Bounds on ground-state correlations in the spinless model with two repulsions on the square lattice at n = 1/2

Spinless fermions move on an infinite two-dimensional lattice. The bond vectors, in the lattice basis, are of two types:
  α: (1,0), (0,1), with t = 1, V = 6
  β (farther pairs): (1,1), (1,−1), with t = 0, V = 3
Each site has eight bonds.

  H = Σ_bonds [−t T_ij + V q_i q_j],

with T_ij = c†_i c_j + h.c. and q_i = n_i − ½. There are n = 1/2 fermions per site, and e is the ground-state energy per site. What can be proved about ⟨q(00) q(01)⟩ and ⟨T(00,01)⟩ and about other local means, in any ground state averaged over the translations and point symmetries of H? Sites are named by position, so 10 is the site at (1,0).

Bounds and proved ranges are rounded outwards (lower ends down, upper ends up), and a tiny safety margin can shift even round values. Percentages and ratios come from the printed numbers.

Averaging also over the particle–hole symmetry changes none of the means bounded here. The state's expectation values (moments) have the given density, and obey four more kinds of constraint. Minimizing and maximizing a mean over all symmetric moments that do so is a semidefinite program, whose dual certifies the range.

Positivity: ⟨O†O⟩ ≥ 0 for every O on one bond, and for all linear combinations of the following. Operators are taken from windows: those of radius 0 to 2, counted in bonds, around the sites 00 01 02 10 11 hold 5, 19 and 41 sites. The largest supplies c_i. That of radius 1 supplies n_i; c†_i c_j; c_i c_j; q_i c_j. Here a pair i, j is a bond. Adjoints are included. Positivity is also imposed for all O on the sites 01 02 10 11 12 20 21. These involve 514 moments and give e ≥ −1.891.

Energy: a ground state lies below every trial state. Uncorrelated sites, filled at random, have energy 0. A Hartree–Fock state in a doubled cell (densities that differ by up to 0.86 on equivalent sites) gives e ≤ −1.783. Separate strips holding 17/20 of the bonds, in matrix-product states of bond dimension 50, give e ≤ −1.763. So the moments' energy is held below −1.783.

Stationarity: ⟨[H, O]⟩ = 0 for every number-conserving O. A search among O of low degree gave three independent equations with no new moments.

Stability: the state is a ground state of H − μN for some chemical potential μ, so ⟨O†[H − μN, O]⟩ ≥ 0. This is imposed for linear combinations of one-site operators from the window of radius 1. Particle–hole symmetry allows μ = 0, so they may add or remove particles. For Hermitian O it is the sum rule ⟨[O, [H, O]]⟩ ≥ 0:
  O = q(00) gives 4⟨T(00,01)⟩ ≥ 0.

The table has the proved ranges as constraints are added, and then as some are weakened again.
constraints | ⟨q(00) q(01)⟩ | ⟨T(00,01)⟩ | seconds
single bonds and energy | −0.250 to 0.045 | −1.000 to 1.000 | <0.1
positivity and energy | −0.224 to −0.032 | 0.170 to 0.391 | 7
+ stationarity | −0.207 to −0.032 | 0.182 to 0.387 | 6
+ stability | −0.207 to −0.032 | 0.182 to 0.387 | 6
no energy ceiling | −0.216 to 0.044 | −0.001 to 0.415 | 6
no energy ceiling and no stability | −0.216 to 0.250 | −0.415 to 0.415 | 6
For ⟨q(00) q(01)⟩, stationarity narrows the range by 8.9%. With no ceiling it is 1.5 times as wide, and there stability cuts 44% of the range. For ⟨T(00,01)⟩, stationarity narrows the range by 7.2%. With no ceiling it is 2.0 times as wide, and there stability cuts 50% of the range.

With all constraints, the proved ranges are these, beside uncertified values.
mean | bonds apart | proved range | best trial state
⟨T(00,01)⟩ | 1 | 0.182 to 0.387 | 0.247
⟨T(00,21)⟩ | 2 | −0.155 to 0.067 | −0.021
⟨q(00) q(01)⟩ | 1 | −0.207 to −0.032 | −0.199
⟨q(00) q(11)⟩ | 1 | −0.156 to 0.192 | 0.182
⟨q(00) q(20)⟩ | 2 | −0.033 to 0.207 | 0.183
⟨q(00) q(21)⟩ | 2 | −0.197 to 0.113 | −0.183
⟨q(00) q(22)⟩ | 2 | −0.213 to 0.210 | 0.183

The energy itself is known to 6.1% of the 1.783 gained over the uncorrelated sites: −1.891 ≤ e ≤ −1.783.